Raising a lower bound a few operators at a time: 6 electrons in 5 orbitals of nitryl chloride

Nitryl chloride (ClNO₂, SMILES Cl[N+](=O)[O-], with its heavy atoms numbered from the left). Bond lengths in Å: N–O3, N–O4 1.16. We keep 6 electrons in 5 localized RHF/cc-pVDZ orbitals, and freeze the other 34. Filled in the mean field: 1 = σ(N–O3), 2 = π(N–O3), 3 = π(N–O4). Empty: 4 = π*(O3–N–O4), 5 = σ*(N–O3).

Let a_p and b_p remove an up and a down electron from orbital p, and E_pq = a_p†a_q + b_p†b_q. Then H = Σ h_pq E_pq + ½ Σ (pq|rs) (E_pq E_rs − δ_qr E_ps) is defined by these rounded integrals, with h_pq = h_qp and (pq|rs) = (qp|rs) = (rs|pq). Any others are set to zero. That can drop small repulsion integrals, apart from their mean field, which we add to h. With that and the rounding, this H is only a model of the active space. Energies are in millihartree.
h11 = −4424, h22 = −3198, h33 = −2715, h44 = −2714, h55 = −2727, h15 = 25, h23 = −207, h24 = 7, h34 = 300
(11|11) = 947, (11|22) = 663, (11|33) = 388, (11|44) = 566, (11|55) = 827, (22|22) = 636, (22|33) = 337, (22|44) = 499, (22|55) = 638, (33|33) = 636, (33|44) = 499, (33|55) = 391, (44|44) = 554, (44|55) = 561, (55|55) = 793
(12|12) = 74, (13|13) = 8, (14|14) = 26, (15|15) = 195, (23|23) = 28, (24|24) = 137, (25|25) = 36, (34|34) = 137, (35|35) = 9, (45|45) = 36
(11|15) = −11, (11|23) = 38, (11|24) = 20, (11|34) = −128, (22|15) = −75, (22|23) = 2, (22|24) = 97, (22|34) = −98, (33|15) = 65, (33|23) = 2, (33|24) = −98, (33|34) = 97, (44|15) = 44, (44|23) = 28, (44|24) = −44, (44|34) = −44, (55|15) = −33, (55|23) = 27, (55|24) = 37, (55|34) = −118
(12|13) = 12, (12|14) = −10, (12|25) = −13, (12|35) = 18, (12|45) = −45, (13|14) = −13, (13|25) = 10, (13|35) = 7, (13|45) = −11, (14|25) = −26, (14|35) = −9, (14|45) = 14, (15|23) = 45, (15|24) = −124, (15|34) = −19, (23|24) = −42, (23|34) = −42, (24|34) = −4, (25|35) = 4, (35|45) = −16

E₀ is the lowest energy of this finite-basis H for 6 electrons with total spin 0. ⟨H⟩ is linear in the moments γ_pq = ⟨E_pq⟩ and Γ(pq|rs) = ⟨E_pq E_rs⟩ − δ_qr γ_ps, the spin-free one- and two-electron reduced density matrices (RDMs). As H is real, we can take the state to be real, with γ_pq = γ_qp and Γ(pq|rs) = Γ(rs|pq) = Γ(qp|sr). Minimizing ⟨H⟩ over all values of the moments that meet a chosen set of necessary conditions is a semidefinite program, and gives a lower bound (the variational 2-RDM method, or bootstrap).

Our operators are the excitations E_pq, the triplet excitations M_pq = √6 b_p†a_q, the singlet pairs S_pq = b_q a_p + b_p a_q, the triplet pairs T_pq = √6 a_q a_p, the hole pairs S† and T†, and c_p = √2 a_p and c†. The square roots only clear fractions. Averaging a state over all directions of its spin leaves γ and Γ unchanged, so we always do so, for trial states too. Then γ and Γ determine the averages of our operators' products. Normal ordering gives
⟨E_pq†E_rs⟩ = δ_pr γ_qs + Γ(qp|rs)
⟨M_pq†M_rs⟩ = 3δ_pr γ_qs − Γ(qp|rs) − 2Γ(qs|rp)
⟨S_pq†S_rs⟩ = Γ(pr|qs) + Γ(ps|qr)
⟨T_pq†T_rs⟩ = Γ(pr|qs) − Γ(ps|qr)
For holes, add 2δ_pq w_rs + 2δ_rs w_pq − δ_ps w_rq − δ_rq w_ps to each Γ(pq|rs), where w = δ − γ.

The N-representability conditions that we impose are:
- Sum rules, two for the number of electrons and one for the total spin: Σ γ_pp = 6, Σ_r Γ(pq|rr) = 5γ_pq and Σ_r Γ(pr|rq) = −γ_pq.
- Box bounds: 0 ≤ γ_pp ≤ 2, 0 ≤ Γ(pp|qq) ≤ 4, and any other γ is within ±1 and Γ within ±2.
- ⟨A†A⟩ ≥ 0 for each single operator A above.
- The square O†O has ⟨O†O⟩ ≥ 0 for every real combination O of the operators in a chosen basis, so that their moment matrix ⟨A†B⟩ is positive semidefinite. It has a block for each type of operator, and the constant 1 counts as type E. Complete blocks give the P (S, T), Q (S†, T†) and G (E, M) conditions.

This H is small enough to diagonalize, so we do that first. To make a trial state, we take the main kets of the exact lowest state, and optimize and round their amplitudes. This trial state, which we don't normalize, gives an upper bound. In its kets, pq creates the singlet pair a_p†b_q† + a_q†b_p†, and pp creates a_p†b_p†.
ψ = 500|11 22 33⟩ − 66|11 22 44⟩ − 65|11 33 44⟩ − 28|22 33 55⟩ − 21|11 23 44⟩ − 18|11 24 33⟩ + 16|15 24 33⟩ − 9|11 22 34⟩ − 9|11 33 55⟩ − 9|12 33 45⟩ + 6|15 33 44⟩ + 6|33 44 55⟩ + 4|15 23 44⟩ − 4|22 33 44⟩ + 4|22 44 55⟩ − 3|15 22 33⟩ + 2|15 22 34⟩
Its energy is U ≈ −13190.993, and its correlation energy, counted from its first ket, is 68. The orbitals hold 1.99, 1.95, 1.96, 0.08 and 0.01 electrons, each rounded separately. By the gap we mean U minus the lower bound, and by a gain or loss a rise or fall of the lower bound. We also solve with complete blocks beforehand, and use that bound and E₀ to judge our progress and decide when to stop.

We start with the operators that come nearest to annihilating ψ, those whose ⟨A†A⟩ in ψ is under 0.7 times its average over all states with this number and spin:
Block E: all but the constant, E11, E22, E33, E41, E42, E43, E51, E52 and E53
Block M: all but M41, M42, M43, M51, M52 and M53
Block S: all but S11, S12, S13, S22, S23 and S33
Block S†: all but S44†, S45† and S55†
Block T: all but T12, T13 and T23
Block T†: all but T45†
Block c: c4, c5
Block c†: c1†, c2†, c3†
The bound is then −14947.

At each step we look for single operators or small groups that would rule out the current minimizer, and shortlist them, mainly by cheap estimates that use ψ. We try each candidate by solving again, and keep the one that raises the bound most per operator. Those that we show or work through are picked afterwards: the winner, and a sample that favours large gains and violations. Choices are made before rounding, and ties or very near ties are broken arbitrarily. Gains, losses and computed bounds follow from the rounded gaps, so a very small gain or loss shows as zero. Moments, matrix entries, weights and other diagnostics are each rounded from unrounded values, so they can disagree in the last digits, or show as zero when small. Numbers are computed in floating point unless they are called proved. Proved bounds are rounded outwards, and the windows between them come from the printed numbers, as do percentages. By the minimizer we mean the optimal moments, taken near their analytic centre if they aren't unique.

The dual solution is a certificate: it writes ⟨H⟩ as the bound plus nonnegative terms, such as weighted squares. A term's slack is its value in ψ, so the slacks add up to the gap and show where the bound, or ψ, falls short. In a tight certificate, an operator's square can therefore have a large weight only if the operator nearly annihilates ψ. A certificate's split into squares isn't unique, so squares that we quote in different places can come from different splits. In tables, O combines the new operators, and perhaps some already in the basis, so that its square has a negative average at the minimizer.

Step 1. The gap is 1756. We try 26 candidates, and show 9.
Terms with most slack, taking at most one from each block: 248(2 − Γ(15|24)) has 457; 195(2 + Γ(15|15)) has 368.
The off-diagonal moments that lower the minimizer's energy most, relative to ψ, are Γ(15|24) = 2 (0.16 in ψ; coefficient −248 in ⟨H⟩, counting every term with this moment), Γ(15|15) = −2 (−0.11 in ψ; coefficient 195 in ⟨H⟩), Γ(24|24) = −2 (−0.25 in ψ; coefficient 137 in ⟨H⟩) and Γ(34|34) = −2 (−0.25 in ψ; coefficient 137 in ⟨H⟩).
add | O | ⟨O†O⟩ | in ψ | gain
E42 | E15 − E24 − E42 | −6.0 | 1.2 | 717
E43 | E15 + E24 − E43 | −6.0 | 1.7 | 320
E51 | E15 − E24 + E51 | −6.0 | 1.6 | 827
M41 | M14 − M25 − M41 | −18 | 5.1 | 537
M51 | M15 − M24 − M51 | −18 | 5.2 | 579
M52 | M14 − M25 + M52 | −18 | 5.1 | 486
S12 | S45 − 0.8 S12 | −5.1 | 1.0 | 205
S33 | S44 + 0.6 S33 | −3.4 | 1.0 | 260
S45† | S12† − 0.8 S45† | −5.1 | 1.0 | 278
We keep E51, which moves an electron from σ(N–O3) to σ*(N–O3).

Step 2. The gap is 929. We try 30 candidates, and show 13.
(a) The minimizer has Γ(14|14) = −2 (−0.02 in ψ; coefficient 26 in ⟨H⟩) and Γ(34|34) = −2 (−0.25 in ψ; coefficient 137 in ⟨H⟩). For A = S44†, B = S11† and C = S33†,
⟨A†A⟩ = 4 − 4γ44 + 2Γ(44|44) = 2.86
⟨A†B⟩ = 2Γ(14|14) = −4, ⟨B†B⟩ = 4 − 4γ11 + 2Γ(11|11) = 0.00
⟨A†C⟩ = 2Γ(34|34) = −4, ⟨B†C⟩ = 2Γ(13|13) = 0.00, ⟨C†C⟩ = 4 − 4γ33 + 2Γ(33|33) = 0.01
So O = A + 0.9B + 0.9C has ⟨O†O⟩ = −12, against 2.9 in ψ.
Adding S44† would constrain Γ(24|24), Γ(34|34), Γ(14|14) and Γ(24|34), whose box-bound terms have slack 240 + 240 + 52 + 15 = 547. It gains 554.
(b) The minimizer has Γ(25|25) = −2 (−0.03 in ψ; coefficient 36 in ⟨H⟩). For A = M25 and B = M52,
⟨A†A⟩ = 3γ55 − 2Γ(22|55) − Γ(25|52) = 0.00
⟨A†B⟩ = −3Γ(25|25) = 6, ⟨B†B⟩ = 3γ22 − 2Γ(22|55) − Γ(25|52) = 5.08
So O = A − 0.7B has ⟨O†O⟩ = −5.9, against 2.7 in ψ.
Adding M52 would constrain Γ(14|25), Γ(25|25) and Γ(25|35), whose box-bound terms have slack 105 + 71 + 16 = 192. It gains 256.
Gains from other candidates: E41 → 187; E42 → 336; E52 → 188; E53 → 69; M41 → 247; M41, M52 and M53 → 360; M42 → 358; S11 → 48; S13 → 33; S22 → 282; S33 → 221.
We keep S44†, which puts a singlet pair into π*(O3–N–O4).

Step 3. The gap is 375. We try 28 candidates, and show 7.
Slack in each block or other part of the certificate, leaving out any that rounds to zero: box bounds 246, E 97, M 5, S† 21, T† 6.
Terms with most slack: 52(2 − Γ(14|25)) has 105; the square of E24 − 0.74 E15 − 0.51 E51 − 0.34 E44 + … with weight 244 has 90; 36(2 + Γ(25|25)) has 71.
Off the diagonal, the energy is lowered most by Γ(15|24) = 0.94 (0.16 in ψ; coefficient −248 in ⟨H⟩), Γ(14|25) = 2 (−0.03 in ψ; coefficient −52 in ⟨H⟩), Γ(22|24) = −0.45 (−0.07 in ψ; coefficient 194 in ⟨H⟩) and Γ(25|25) = −2 (−0.03 in ψ; coefficient 36 in ⟨H⟩).
The minimizer has Γ(14|25) = 2 (−0.03 in ψ; coefficient −52 in ⟨H⟩) and Γ(15|24) = 0.94 (0.16 in ψ; coefficient −248 in ⟨H⟩). For A = S12† and B = S45†,
⟨A†A⟩ = 2 − γ11 − γ22 + Γ(11|22) + Γ(12|21) = 0.00
⟨A†B⟩ = Γ(14|25) + Γ(15|24) = 2.94, ⟨B†B⟩ = 2 − γ44 − γ55 + Γ(44|55) + Γ(45|54) = 1.61
So O = A − 0.8B has ⟨O†O⟩ = −3.7, against 1.0 in ψ.
Adding S45† would constrain Γ(14|25) and Γ(14|35), whose box-bound terms have slack 105 + 36 = 141. It gains 177.
Other candidates:
add | O | ⟨O†O⟩ | in ψ | gain
E52 | E52 − 0.9 E14 + 0.9 E25 | −5.6 | 1.9 | 187
M51 | M24 + 0.6 M51 | −3.1 | 2.1 | 129
M52 | M25 − 0.7 M52 | −6.0 | 2.7 | 250
M53 | M25 − 0.6 M53 | −5.1 | 2.1 | 60
S12 | S45 − 0.8 S12 | −3.7 | 1.0 | 140
T45† | T13† − 0.4 T45† | −0.92 | 0.93 | 78
We keep M52, which moves an electron from π(N–O3) to σ*(N–O3) and flips its spin. To see why M14 and M52 go together, note that M14|15 24 33⟩ = −M52|11 22 33⟩ and M14|12 33 45⟩ = M52|11 22 33⟩. In ψ, |15 24 33⟩, |12 33 45⟩ and |11 22 33⟩ have amplitudes 16, −9 and 500, so they cancel in M14 + 0.05 M52. Its square averages to 0.0034 in ψ, against 0.017 for M14 alone. The new certificate has M52 in the square of M14 − 0.23 M25 + 0.12 M13 + 0.11 M52 + …, with weight 242, and its cross terms with M52 supply all of the coefficient −52 of Γ(14|25) in ⟨H⟩.

Step 4. The gap is 124.8. We try 23 candidates.
Slack by part: box bounds 54, E 46, M 10, S† 13, T† 2.
Terms with most slack: the square of E15 − 0.74 E24 + 0.32 E51 + 0.2 E44 + … with weight 304 has 42; 18(2 − Γ(14|35)) has 36; 9.0(2 + Γ(35|35)) has 18.
Off the diagonal, the energy is lowered most by Γ(15|24) = 0.54 (0.16 in ψ; coefficient −248 in ⟨H⟩), Γ(14|35) = 2 (−0.01 in ψ; coefficient −18 in ⟨H⟩) and Γ(24|24) = −0.47 (−0.25 in ψ; coefficient 137 in ⟨H⟩).
As a check, we then solve for each operator not yet in block E, with these gains: the constant → 3.9; E11 → 3.9; E22 → 5.1; E33 → 2.6; E41 → 37.8; E42 → 31.2; E43 → 0.1; E52 → 2.4; E53 → 52.3.
And for each not yet in block M: M41 → 34.1; M42 → 2.9; M43 → 35.3; M51 → 36.4; M53 → 47.4.
And for each not yet in block S: S11 → 1.6; S12 → 0.0; S13 → 30.5; S22 → 0.1; S23 → 0.0; S33 → 17.0.
And for each not yet in block S†: S45† → 33.6; S55† → 21.9.
And for each not yet in block T: T12 → 2.0; T13 → 26.3; T23 → 0.0.
And for each not yet in block T†: T45† → 34.4.
The best of these is also the best of our candidates. We keep E53, which moves an electron from π(N–O4) to σ*(N–O3). The new certificate has E53 in the square of E14 − 0.78 E25 + 0.64 E45 − 0.07 E53 + …, with weight 121, and its cross terms with E53 supply all of the coefficient −18 of Γ(14|35) in ⟨H⟩.

If a square averages to −v at the minimizer, forcing it up to zero should raise the bound by about kv²/2, where k is its stiffness. A new operator often gains more than that, since it allows other squares too. One extra solve gives the stiffness of every square: 1/k = gᵀ(∇²Φ)⁻¹g, where g is the gradient of that average with respect to the independent moments, and Φ = −μ Σ log det is the interior-point solver's barrier, summed over the blocks and scalar inequalities, at the central path's point with μ = gap/200. These estimates can be a poor guide, so we leave them out at steps where box bounds account for much of the gap.

Step 5. The gap is 72.5. We try 21 candidates, and show 6.
Terms with most slack: the square of E15 − 0.74 E24 + 0.32 E51 + 0.2 E44 + … with weight 305 has 42; the square of S22† + 0.7 S33† + 0.39 S44† + 0.29 S11† + … with weight 89 has 10.
The minimizer has Γ(15|15) = −0.24 (−0.11 in ψ; coefficient 195 in ⟨H⟩) and Γ(11|11) = 1.951 (1.978 in ψ). For A = S11† and B = S55†,
⟨A†A⟩ = 4 − 4γ11 + 2Γ(11|11) = 0.001
⟨A†B⟩ = 2Γ(15|15) = −0.49, ⟨B†B⟩ = 4 − 4γ55 + 2Γ(55|55) = 3.90
So O = A + 0.1B has ⟨O†O⟩ = −0.058, against 0.0080 in ψ.
Adding S55† would give the enlarged matrix the lowest eigenvalue −0.062, whose eigenvector's square has stiffness 1700, which suggests a gain of 3.3. It gains 3.9.
Other candidates:
add | lowest eigenvector of the enlarged matrix | eigenvalue −v | eigenvector's square in ψ | k | kv²/2 | gain
E41 | 0.9 E25 + 0.3 E41 − 0.3 E35 − 0.1 E31 + … | −0.13 | 0.12 | 160 | 1.4 | 3.8
E42 | 0.7 E15 − 0.5 E24 − 0.3 E42 + 0.2 E51 + … | −0.22 | 0.10 | 1000 | 24 | 30.0
M51 | 0.9 M15 + 0.2 M24 − 0.1 M22 − 0.1 M51 + … | −0.11 | 0.051 | 470 | 2.8 | 4.0
S45† | 0.8 S13† + 0.5 S35† + 0.2 S25† − 0.08 S45† + … | −0.011 | 0.014 | 2200 | 0.1 | 0.4
T45† | T12† − 0.2 T35† + 0.2 T45† − 0.1 T13† + … | −0.18 | 0.14 | 140 | 2.3 | 4.6
We keep E42, which moves an electron from π(N–O3) to π*(O3–N–O4).

Step 6. The gap is 42.5. We try 22 candidates, and show 9.
Slack by part: E 20.5, M 14.0, S 0.2, S† 6.9, T† 0.9.
Terms with most slack: the square of E15 − 0.36 E24 + 0.2 E51 − 0.19 E34 + … with weight 493 has 15; the square of M14 − 0.23 M25 − 0.16 M21 + 0.16 M13 + … with weight 188 has 9.
The minimizer has Γ(15|15) = −0.36 (−0.11 in ψ; coefficient 195 in ⟨H⟩) and Γ(15|34) = 0.10 (0.02 in ψ; coefficient −38 in ⟨H⟩). For A = E15, B = E34, C = E43 and D = E51,
⟨A†A⟩ = γ55 + Γ(15|51) = 0.070
⟨A†B⟩ = Γ(15|43) = −0.009, ⟨B†B⟩ = γ44 + Γ(34|43) = 0.060
⟨A†C⟩ = Γ(15|34) = 0.098, ⟨B†C⟩ = Γ(34|34) = −0.310, ⟨C†C⟩ = γ33 + Γ(34|43) = 1.88
⟨A†D⟩ = Γ(15|15) = −0.361, ⟨B†D⟩ = Γ(15|34) = 0.098, ⟨C†D⟩ = Γ(15|43) = −0.01, ⟨D†D⟩ = γ11 + Γ(15|51) = 2.00
So O = A − 0.9B − 0.2C + 0.2D has ⟨O†O⟩ = −0.040, against 0.052 in ψ.
Adding E43 would give eigenvalue −0.024 and stiffness 1800, so we expect 0.5. It gains 0.8.
Other candidates:
add | eigenvector | −v | in ψ | k | kv²/2 | gain
E41 | 0.9 E25 − 0.3 E41 + 0.3 E35 + 0.2 E21 + … | −0.23 | 0.21 | 260 | 6.9 | 15.5
M41 | 0.7 M25 + 0.6 M35 − 0.3 M31 + 0.1 M41 + … | −0.11 | 0.071 | 640 | 3.9 | 9.5
M42 | 0.9 M15 − 0.4 M24 + 0.3 M42 − 0.1 M22 + … | −0.45 | 0.24 | 110 | 11 | 17.6
M43 | 0.8 M15 − 0.5 M34 + 0.2 M43 + 0.2 M44 + … | −0.12 | 0.065 | 390 | 2.8 | 3.0
M51 | 0.6 M24 − 0.6 M15 + 0.3 M34 + 0.3 M51 + … | −0.47 | 0.36 | 84 | 9.3 | 20.5
S11 | S55 + 0.2 S11 − 0.07 S34 + 0.06 S44 + … | −0.13 | 0.062 | 820 | 6.9 | 9.2
S12 | 0.9 S45 − 0.3 S12 − 0.07 S14 + 0.05 S25 + … | −0.21 | 0.13 | 450 | 10 | 12.9
S45† | 0.8 S12† + 0.4 S13† − 0.3 S45† + 0.1 S35† + … | −0.27 | 0.15 | 320 | 12 | 21.0
We keep S45†, which puts a singlet pair into π*(O3–N–O4) and σ*(N–O3). Note that S12†|12 33 45⟩ = −2 S45†|11 22 33⟩ and S12†|15 24 33⟩ = S45†|11 22 33⟩. In ψ, |12 33 45⟩, |15 24 33⟩ and |11 22 33⟩ have amplitudes −9, 16 and 500, so they cancel in S12† − 0.068 S45†. Its square averages to 0.00059 in ψ, against 0.0094 for S12† alone. The new certificate has S45† in the square of S12† + 0.39 S13† − 0.13 S25† − 0.1 S45† + …, with weight 236, and its cross terms with S45† supply −48 of the coefficient −52 of Γ(14|25) in ⟨H⟩.

Step 7. The gap is 21.46. We try 22 candidates, and show 9.
The minimizer has Γ(15|15) = −0.27 (−0.11 in ψ; coefficient 195 in ⟨H⟩), Γ(11|55) = 0.027 (0.009 in ψ), γ11 = 1.98, γ55 = 0.026 and Γ(15|51) = 0.02. For O = M15 − 0.1 M51,
⟨O†O⟩ = [3γ55 − 2Γ(11|55) − Γ(15|51)] + 0.01[3γ11 − 2Γ(11|55) − Γ(15|51)] + 0.6Γ(15|15) = 0.004 + 0.059 − 0.162 = −0.099, against 0.013 in ψ.
Adding M51 would give eigenvalue −0.11 and stiffness 830, so we expect 5.0. It gains 6.89.
Other candidates:
add | eigenvector | −v | in ψ | k | kv²/2 | gain
E11, E22, E43 | 0.7 E15 − 0.6 E34 − 0.2 E24 − 0.2 E22 + … | −0.024 | 0.016 | 3500 | 1.0 | 2.79
E22, E33, E43 | 0.7 E15 − 0.5 E34 − 0.3 E24 − 0.2 E22 + … | −0.026 | 0.016 | 3900 | 1.3 | 3.04
E33 | 0.8 E24 − 0.4 E15 + 0.2 E34 + 0.06 E33 + … | −0.011 | 0.0064 | 9700 | 0.59 | 0.98
E52 | 0.8 E25 − 0.5 E14 + 0.3 E35 + 0.09 E52 + … | −0.013 | 0.013 | 12000 | 1.0 | 1.83
M53 | 0.8 M35 + 0.5 M25 − 0.3 M14 − 0.05 M53 + … | −0.012 | 0.035 | 2400 | 0.17 | 0.40
S11 | S55 + 0.1 S11 − 0.1 S34 + 0.05 S44 + … | −0.067 | 0.028 | 1300 | 2.9 | 3.36
S22, S33 | 0.8 S55 + 0.6 S44 + 0.2 S22 + 0.1 S24 + … | −0.070 | 0.034 | 470 | 1.2 | 1.74
S55† | 0.8 S11† + 0.4 S22† + 0.2 S33† + 0.2 S55† + … | −0.10 | 0.041 | 1400 | 7.0 | 12.37
We keep S55†, which puts a singlet pair into σ*(N–O3). Note that S11†|22 33 55⟩ = S55†|11 22 33⟩. These kets have amplitudes −28 and 500 in ψ, so they cancel in S11† + 0.056 S55†. Its square averages to 0.00041 in ψ, against 0.013 for S11† alone. The new certificate has S55† in the square of S11† + 0.4 S22† + 0.23 S23† + 0.09 S55† + …, with weight 204, and its cross terms with S55† supply 73 of the coefficient 195 of Γ(15|15) in ⟨H⟩.

Step 8. The gap is 9.09. We try 22 candidates, and show 8.
Slack by part: E 2.7, M 2.7, S† 3.1, T† 0.6.
The minimizer has Γ(14|35) = −0.07 (−0.01 in ψ; coefficient −18 in ⟨H⟩) and Γ(33|44) = 0.114 (0.093 in ψ). For A = M15, B = M34, C = M43 and D = M51,
⟨A†A⟩ = 3γ55 − 2Γ(11|55) − Γ(15|51) = 0.0328
⟨A†B⟩ = −2Γ(13|45) − Γ(15|43) = −0.0041, ⟨B†B⟩ = 3γ44 − 2Γ(33|44) − Γ(34|43) = 0.124
⟨A†C⟩ = −2Γ(14|35) − Γ(15|34) = 0.039, ⟨B†C⟩ = −3Γ(34|34) = 0.800, ⟨C†C⟩ = 3γ33 − 2Γ(33|44) − Γ(34|43) = 5.70
⟨A†D⟩ = −3Γ(15|15) = 0.425, ⟨B†D⟩ = −2Γ(14|35) − Γ(15|34) = 0.039, ⟨C†D⟩ = −2Γ(13|45) − Γ(15|43) = 0.00, ⟨D†D⟩ = 3γ11 − 2Γ(11|55) − Γ(15|51) = 5.92
So O = A + 0.7B − 0.1C − 0.08D has ⟨O†O⟩ = −0.0095, against 0.017 in ψ.
Adding M43 and M51 would give eigenvalue −0.022 and stiffness 1300, so we expect 0.31. They gain 0.61, and separately they gain 0.35 and 0.19.
Other candidates:
add | eigenvector | −v | in ψ | k | kv²/2 | gain
1 | 0.8 E24 − 0.4 E15 + 0.3 E34 + 0.1 + … | −0.015 | 0.0079 | 9900 | 1.1 | 1.44
E11 | 0.9 E24 − 0.4 E15 + 0.3 E34 + 0.07 E11 + … | −0.016 | 0.0086 | 8900 | 1.1 | 1.44
E22 | 0.8 E24 − 0.4 E15 + 0.3 E34 + 0.07 E22 + … | −0.017 | 0.0088 | 7900 | 1.1 | 1.57
E33 | 0.9 E24 − 0.3 E15 + 0.3 E34 + 0.07 E33 + … | −0.014 | 0.0078 | 11000 | 1.1 | 1.29
M41 | 0.8 M35 + 0.5 M25 + 0.2 M45 + 0.06 M41 + … | −0.013 | 0.0081 | 3600 | 0.30 | 0.41
M42, M51 | 0.7 M15 − 0.5 M24 − 0.3 M22 + 0.2 M55 + … | −0.022 | 0.015 | 1700 | 0.41 | 0.66
S11, S22, S33 | 0.8 S55 + 0.5 S44 + 0.2 S24 − 0.1 S15 + … | −0.034 | 0.013 | 1100 | 0.64 | 0.69
We keep E22, which counts the electrons in π(N–O3).

Step 9. The gap is 7.52. We try 19 candidates, and show 9.
Terms with most slack: the square of M45 − 0.61 M25 − 0.58 M21 + 0.41 M35 + … with weight 61 has 1.0; the square of E15 − 0.38 E24 − 0.12 E42 − 0.11 E34 + … with weight 588 has 1.0.
The minimizer has Γ(25|45) = −0.0095 (0.001 in ψ; coefficient 0 in ⟨H⟩), Γ(15|15) = −0.149 (−0.11 in ψ; coefficient 195 in ⟨H⟩), Γ(11|11) = 1.98, Γ(12|14) = 0.000, Γ(22|44) = 0.095, Γ(24|42) = −0.033 and Γ(55|55) = 0.0111. For O = S55 + 0.3 S24 + 0.08 S11,
⟨O†O⟩ = 2Γ(55|55) + 0.09[Γ(22|44) + Γ(24|42)] + 0.0128Γ(11|11) + 1.2Γ(25|45) + 0.32Γ(15|15) + 0.096Γ(12|14) = 0.0222 + 0.0056 + 0.0253 − 0.0114 − 0.0477 + 0.0000 = −0.0060, against 0.010 in ψ.
Adding S11 would give eigenvalue −0.0074 and stiffness 2700, so we expect 0.07. It gains 0.11.
Other candidates:
add | eigenvector | −v | in ψ | k | kv²/2 | gain
1 | 0.8 E15 − 0.2 E22 + 0.1 E23 + 0.5 + … | −0.0055 | 0.0013 | 60000 | 0.91 | 1.43
E33 | 0.9 E15 + 0.2 E33 − 0.2 E22 + 0.2 E23 + … | −0.010 | 0.0036 | 15000 | 0.75 | 1.55
E43 | 0.7 E15 − 0.7 E34 − 0.1 E43 + 0.1 E23 + … | −0.016 | 0.0063 | 2900 | 0.37 | 0.47
E52 | 0.9 E25 − 0.3 E12 + 0.2 E54 + 0.05 E52 + … | −0.0041 | 0.0056 | 30000 | 0.25 | 0.37
M41 | 0.6 M35 + 0.5 M25 + 0.5 M45 + 0.06 M41 + … | −0.018 | 0.015 | 2900 | 0.47 | 0.52
S11, S22 | 0.9 S55 + 0.3 S24 + 0.3 S44 − 0.1 S15 + … | −0.025 | 0.014 | 1300 | 0.41 | 0.52
S11, S22, S33 | 0.8 S55 + 0.5 S44 + 0.2 S24 + 0.1 S22 + … | −0.039 | 0.011 | 1000 | 0.76 | 0.81
T45† | 0.7 T13† + 0.6 T14† − 0.4 T25† + 0.05 T45† + … | −0.013 | 0.0090 | 5400 | 0.46 | 0.81
We keep E33, which counts the electrons in π(N–O4).

Step 10. The gap is 5.97. We try 18 candidates, and show 8.
(a) The minimizer has Γ(25|25) = −0.09 (−0.03 in ψ; coefficient 36 in ⟨H⟩) and Γ(25|52) = −0.0153 (−0.0133 in ψ; coefficient 36 in ⟨H⟩). For A = E25, B = E54 and C = E52,
⟨A†A⟩ = γ55 + Γ(25|52) = 0.0019
⟨A†B⟩ = Γ(25|45) = −0.007, ⟨B†B⟩ = γ44 + Γ(45|54) = 0.09
⟨A†C⟩ = Γ(25|25) = −0.091, ⟨B†C⟩ = γ24 + Γ(25|54) = −0.08, ⟨C†C⟩ = γ22 + Γ(25|52) = 1.93
So O = A + 0.1B + 0.05C has ⟨O†O⟩ = −0.0037, against 0.0035 in ψ.
Adding E52 would give eigenvalue −0.0054 and stiffness 25000, so we expect 0.36. It gains 0.48.
(b) The minimizer has γ44 = 0.092 (0.084 in ψ). For A = T14†, B = T25†, C = T35† and D = T45†,
⟨A†A⟩ = 6 − 3γ11 − 3γ44 + Γ(11|44) − Γ(14|41) = 0.0277
⟨A†B⟩ = Γ(12|45) − Γ(15|42) = 0.0541, ⟨B†B⟩ = 6 − 3γ22 − 3γ55 + Γ(22|55) − Γ(25|52) = 0.138
⟨A†C⟩ = Γ(13|45) − Γ(15|43) = 0.0011, ⟨B†C⟩ = −3γ23 + Γ(23|55) − Γ(25|53) = −0.049, ⟨C†C⟩ = 6 − 3γ33 − 3γ55 + Γ(33|55) − Γ(35|53) = 0.116
⟨A†D⟩ = 3γ15 + Γ(14|45) − Γ(15|44) = −0.085, ⟨B†D⟩ = −3γ24 + Γ(24|55) − Γ(25|54) = 0.24, ⟨C†D⟩ = −3γ34 + Γ(34|55) − Γ(35|54) = 0.12, ⟨D†D⟩ = 6 − 3γ44 − 3γ55 + Γ(44|55) − Γ(45|54) = 5.69
So O = A − 0.5B − 0.3C + 0.04D has ⟨O†O⟩ = −0.0070, against 0.0074 in ψ.
Adding T45† would give eigenvalue −0.0078 and stiffness 11000, so we expect 0.33. It gains 0.39.
Gains from other candidates: E41 → 0.52; E43 → 0.40; M41 → 0.31; S11 and S22 → 0.80; S22 → 0.19; S22 and S33 → 0.52.
We keep E41, which moves an electron from σ(N–O3) to π*(O3–N–O4).

Step 11. The gap is 5.45. We try 17 candidates, and show 11.
Terms with most slack: the square of M45 − 0.45 M21 − 0.38 M25 + 0.34 M35 + … with weight 67 has 1.1; the square of S22† + S11† + 0.44 S33† + 0.42 S23† + … with weight 80 has 1.0.
(a) The minimizer has Γ(25|25) = −0.10 (−0.03 in ψ; coefficient 36 in ⟨H⟩) and Γ(45|45) = −0.007 (0.005 in ψ; coefficient 36 in ⟨H⟩). For A = S55, B = S44, C = S24 and D = S22,
⟨A†A⟩ = 2Γ(55|55) = 0.018
⟨A†B⟩ = 2Γ(45|45) = −0.014, ⟨B†B⟩ = 2Γ(44|44) = 0.156
⟨A†C⟩ = 2Γ(25|45) = −0.013, ⟨B†C⟩ = 2Γ(24|44) = 0.022, ⟨C†C⟩ = Γ(22|44) + Γ(24|42) = 0.05
⟨A†D⟩ = 2Γ(25|25) = −0.194, ⟨B†D⟩ = 2Γ(24|24) = −0.53, ⟨C†D⟩ = 2Γ(22|24) = −0.16, ⟨D†D⟩ = 2Γ(22|22) = 3.88
So O = A + 0.4B + 0.3C + 0.1D has ⟨O†O⟩ = −0.018, against 0.034 in ψ.
Adding S22 would give eigenvalue −0.018 and stiffness 1100, so we expect 0.18. It gains 0.16.
(b) The minimizer has Γ(25|25) = −0.097 (−0.03 in ψ; coefficient 36 in ⟨H⟩), Γ(25|52) = −0.0158 (−0.0133 in ψ; coefficient 36 in ⟨H⟩), γ22 = 1.95 and γ55 = 0.0175. For O = E25 + 0.05 E52,
⟨O†O⟩ = [γ55 + Γ(25|52)] + 0.0025[γ22 + Γ(25|52)] + 0.1Γ(25|25) = 0.0017 + 0.0048 − 0.0097 = −0.0032, against 0.0031 in ψ.
Adding E52 would give eigenvalue −0.0055 and stiffness 25000, so we expect 0.38. It gains 0.51.
Gains from other candidates: E43 → 0.46; M41 → 0.17; M42, M43 and M51 → 0.83; M42 and M51 → 0.47; M43 → 0.01; S11 and S22 → 0.71; S11, S22 and S33 → 1.02; S22 and S33 → 0.52; T45† → 0.06.
We keep E52, which moves an electron from π(N–O3) to σ*(N–O3). Note that E25|11 33 55⟩ = E52|11 22 33⟩. These kets have amplitudes −9 and 500 in ψ, so they cancel in E25 + 0.018 E52. Its square averages to 0.0010 in ψ, against 0.0017 for E25 alone. The new certificate has E52 in the square of E25 − 0.62 E14 + 0.09 E35 + 0.03 E52 + …, with weight 148, and its cross terms with E52 supply 10 of the coefficient 36 of Γ(25|25) in ⟨H⟩.

Step 12. The gap is 4.94. We try 17 candidates, and show 7.
add | eigenvector | −v | in ψ | k | kv²/2 | gain
E43 | 0.7 E15 − 0.7 E34 − 0.1 E43 + 0.09 E23 + … | −0.013 | 0.0035 | 4100 | 0.35 | 0.45
M41 | 0.7 M35 + 0.6 M45 + 0.3 M25 + 0.05 M41 + … | −0.0061 | 0.0074 | 5300 | 0.10 | 0.17
M42 | 0.7 M24 − 0.5 M22 + 0.3 M55 − 0.07 M42 + … | −0.0028 | 0.0055 | 4600 | 0.02 | 0.03
M42, M51 | 0.8 M15 − 0.5 M24 − 0.2 M44 + 0.1 M33 + … | −0.011 | 0.0028 | 2800 | 0.17 | 0.47
S11, S22, S33 | 0.8 S55 + 0.6 S44 + 0.1 S22 + 0.08 S33 + … | −0.033 | 0.0092 | 1200 | 0.65 | 0.70
S22 | 0.9 S55 + 0.3 S44 − 0.2 S15 + 0.08 S22 + … | −0.0024 | 0.022 | 1800 | 0.01 | 0.00
T45† | 0.7 T14† + 0.6 T13† − 0.4 T25† + 0.04 T45† + … | −0.0035 | 0.0034 | 13000 | 0.08 | 0.05
We keep E43, which moves an electron from π(N–O4) to π*(O3–N–O4).

Step 13. The gap is 4.49. We try 16 candidates, and show 7.
add | eigenvector | −v | in ψ | k | kv²/2 | gain
M42, M51 | 0.8 M15 − 0.4 M24 − 0.2 M44 − 0.1 M34 + … | −0.013 | 0.0024 | 3500 | 0.30 | 0.75
M51 | 0.9 M15 − 0.3 M44 + 0.2 M11 − 0.07 M51 + … | −0.0083 | 0.0039 | 4100 | 0.14 | 0.28
S11 | S55 − 0.1 S34 + 0.07 S44 + 0.07 S11 + … | −0.0085 | 0.0051 | 3900 | 0.14 | 0.16
S11, S22 | 0.9 S55 + 0.3 S44 − 0.1 S34 + 0.1 S24 + … | −0.022 | 0.0093 | 1900 | 0.46 | 0.63
S11, S22, S33 | 0.8 S55 + 0.5 S44 + 0.1 S22 + 0.08 S24 + … | −0.033 | 0.0081 | 1200 | 0.65 | 0.81
S22, S33 | 0.8 S55 + 0.6 S44 + 0.1 S22 + 0.08 S33 + … | −0.019 | 0.019 | 1300 | 0.23 | 0.24
T45† | 0.7 T14† + 0.5 T13† − 0.4 T25† + 0.03 T45† + … | −0.0017 | 0.0029 | 22000 | 0.03 | 0.01
We keep M42 and M51. Note that M15|22 33 55⟩ = −M51|11 22 33⟩. These kets have amplitudes −28 and 500 in ψ, so they cancel in M15 − 0.056 M51. Its square averages to 0.0021 in ψ, against 0.021 for M15 alone. The new certificate has M51 in the square of M15 − 0.15 M24 − 0.12 M44 − 0.07 M51 + …, with weight 93, and its cross terms with M51 supply 38 of the coefficient 195 of Γ(15|15) in ⟨H⟩.

Step 14. The gap is 3.74. We try 13 candidates, and show 8.
Terms with most slack: the square of M45 − 0.42 M21 − 0.36 M25 + 0.28 M35 + … with weight 64 has 1.0; the square of E45 + 0.92 E14 − 0.79 E25 − 0.68 E21 + … with weight 80 has 0.5.
add | eigenvector | −v | in ψ | k | kv²/2 | gain
E11 | 0.5 E34 − 0.5 E55 − 0.5 E11 + 0.3 E33 + … | −0.0034 | 0.0011 | 36000 | 0.21 | 0.26
M41 | 0.6 M25 + 0.5 M35 − 0.4 M14 + 0.05 M41 + … | −0.0081 | 0.0045 | 4400 | 0.14 | 0.14
M43 | 0.6 M34 − 0.6 M15 − 0.3 M24 − 0.1 M43 + … | −0.012 | 0.0017 | 1900 | 0.14 | 0.23
S11, S22 | 0.9 S55 + 0.3 S44 − 0.1 S34 + 0.09 S24 + … | −0.021 | 0.010 | 2600 | 0.57 | 0.88
S11, S22, S33 | 0.8 S55 + 0.6 S44 + 0.1 S22 + 0.08 S33 + … | −0.033 | 0.0084 | 1400 | 0.76 | 1.09
S22 | 0.9 S55 + 0.3 S44 − 0.2 S34 + 0.08 S22 + … | −0.0054 | 0.022 | 2500 | 0.04 | 0.04
S22, S23, S33 | 0.7 S44 + 0.7 S55 + 0.1 S22 + 0.09 S33 + … | −0.026 | 0.012 | 1400 | 0.47 | 0.46
T45† | 0.7 T14† + 0.5 T13† − 0.4 T25† + 0.03 T45† + … | −0.0011 | 0.0030 | 20000 | 0.01 | 0.01
We keep S11 and S22.

Step 15. The gap is 2.861. We try 8 candidates, and show 5.
Slack by part: E 1.28, M 0.54, S 0.24, S† 0.49, T† 0.31.
The minimizer has Γ(14|35) = 0.03 (−0.01 in ψ; coefficient −18 in ⟨H⟩). For A = M15, B = M34, C = M43 and D = M51,
⟨A†A⟩ = 3γ55 − 2Γ(11|55) − Γ(15|51) = 0.027
⟨A†B⟩ = −2Γ(13|45) − Γ(15|43) = 0.0058, ⟨B†B⟩ = 3γ44 − 2Γ(33|44) − Γ(34|43) = 0.116
⟨A†C⟩ = −2Γ(14|35) − Γ(15|34) = −0.073, ⟨B†C⟩ = −3Γ(34|34) = 0.770, ⟨C†C⟩ = 3γ33 − 2Γ(33|44) − Γ(34|43) = 5.74
⟨A†D⟩ = −3Γ(15|15) = 0.358, ⟨B†D⟩ = −2Γ(14|35) − Γ(15|34) = −0.07, ⟨C†D⟩ = −2Γ(13|45) − Γ(15|43) = 0.01, ⟨D†D⟩ = 3γ11 − 2Γ(11|55) − Γ(15|51) = 5.93
So O = A − 0.8B + 0.1C − 0.07D has ⟨O†O⟩ = −0.017, against 0.0037 in ψ.
Adding M43 would give eigenvalue −0.019 and stiffness 1700, so we expect 0.31. It gains 0.498.
Gains from other candidates: E11 → 0.300; M41 → 0.023; S33 → 0.214; T45† → 0.003.
We keep M43, which moves an electron from π(N–O4) to π*(O3–N–O4) and flips its spin. The new certificate has M43 in the square of M34 − 0.35 M24 − 0.33 M44 − 0.16 M43 + …, with weight 59, and its cross terms with M43 supply 55 of the coefficient 137 of Γ(34|34) in ⟨H⟩.

With 17 operators added, the bound is −13193.356 and the gap is 2.363. We stop here, because little is left to gain in this way.

To judge what completing one block would gain, we can add up kv²/2 over the negative eigenvectors that it would have at the last minimizer:
block | lowest eigenvalue | Σ kv²/2 | gain
E | −0.0028 | 0.11 | 0.119
M | −0.0011 | 0.004 | 0.005
S | −0.013 | 0.21 | 0.236
T | 0.0056 | 0 | 0.000
T† | −0.0015 | 0.026 | 0.021
Completing every block, which gives all of P, Q and G, would leave a gap of 1.966. Adding the T1 and T2 conditions as well, ⟨O†O + OO†⟩ ≥ 0 for every cubic O, would leave 0.239.

To see which of the first 14 choices still matter, we take each out of the final basis in turn:
operators | gain when added | loss if removed now
E51 | 827 | 18.36
S44† | 554 | 12.71
M52 | 250 | 0.027
E53 | 52.3 | 0.076
E42 | 30.0 | 44.3
S45† | 21.0 | 0.511
S55† | 12.37 | 2.15
E22 | 1.57 | 2.74
E33 | 1.55 | 2.27
E41 | 0.52 | 0.84
E52 | 0.51 | 0.234
E43 | 0.45 | 0.94
M42, M51 | 0.75 | 1.50
S11, S22 | 0.88 | 1.15

A cheaper search takes the candidate with the highest score per operator at each step, without trying the others. Let −v be the lowest eigenvalue that the candidate's block would have at the minimizer, and s the average in ψ of that eigenvector's square. To offset the factors √6, we divide the violations in blocks M, T and T† by 3 before comparing them. From the same start, each score picks up to 14 operators, and stops sooner if it finds no candidate that fits. These are its picks, and the gap after each:
By the violation v: S44† → 1181; S55† → 708; S45† → 432; E51 → 90.9; E42 → 10.27; E43 → 8.75; S22 → 8.58; S11 → 8.00; E22 → 6.66; E33 → 4.86; S33 → 4.63; E41 → 3.96; M42 and M51 → 3.02.
By the relative violation v/(v + s): S45† → 1478; S44† → 904; S55† → 432; E51 → 90.9; E42 → 10.27; E43 → 8.75; E22 → 7.40; the constant → 5.96; M51 → 5.61; M43 → 5.49; M42 → 5.10; E33 → 4.72; E41 → 4.08; E52 → 3.36.
By their product v²/(v + s): S44† → 1181; S55† → 708; S45† → 432; E51 → 90.9; E42 → 10.27; E43 → 8.75; S11, S22 and S33 → 7.75; E22 → 6.38; E33 → 4.63; M42 and M51 → 3.72; M43 → 3.23.
The search above left 3.74 after 14 operators.

The sum-of-squares certificate for the conditions that we chose, rounded to rational numbers and verified in exact arithmetic, proves E₀ ≥ −13193.357. These are some of its main squares:
weight | operator | slack
741 | E15 − 0.24 E24 − 0.11 E42 + 0.08 E51 + … | 0.27
185 | E45 − 0.7 E21 − 0.3 E31 + 0.21 E14 + … | 0.35
150 | E24 + 0.34 E34 + 0.24 E32 − 0.21 E23 + … | 0.19
94 | S33† + 0.28 S22† + 0.17 S44† + 0.12 S23† + … | 0.07
62 | M34 − 0.34 M15 − 0.22 M44 + 0.17 M32 + … | 0.11
45 | M24 − 0.92 M15 + 0.35 M44 + 0.28 M55 + … | 0.07
Since E15 puts an electron into the nearly full σ(N–O3), it nearly annihilates ψ, and its square averages to only 0.020 there.

With the trial state, we have proved −13193.357 ≤ E₀ ≤ −13190.993, a window of 2.364, or 3.5% of ψ's correlation energy. Our earlier diagonalization gave E₀ ≈ −13191.183, so the lower bound is off by 2.174 and the upper by 0.190.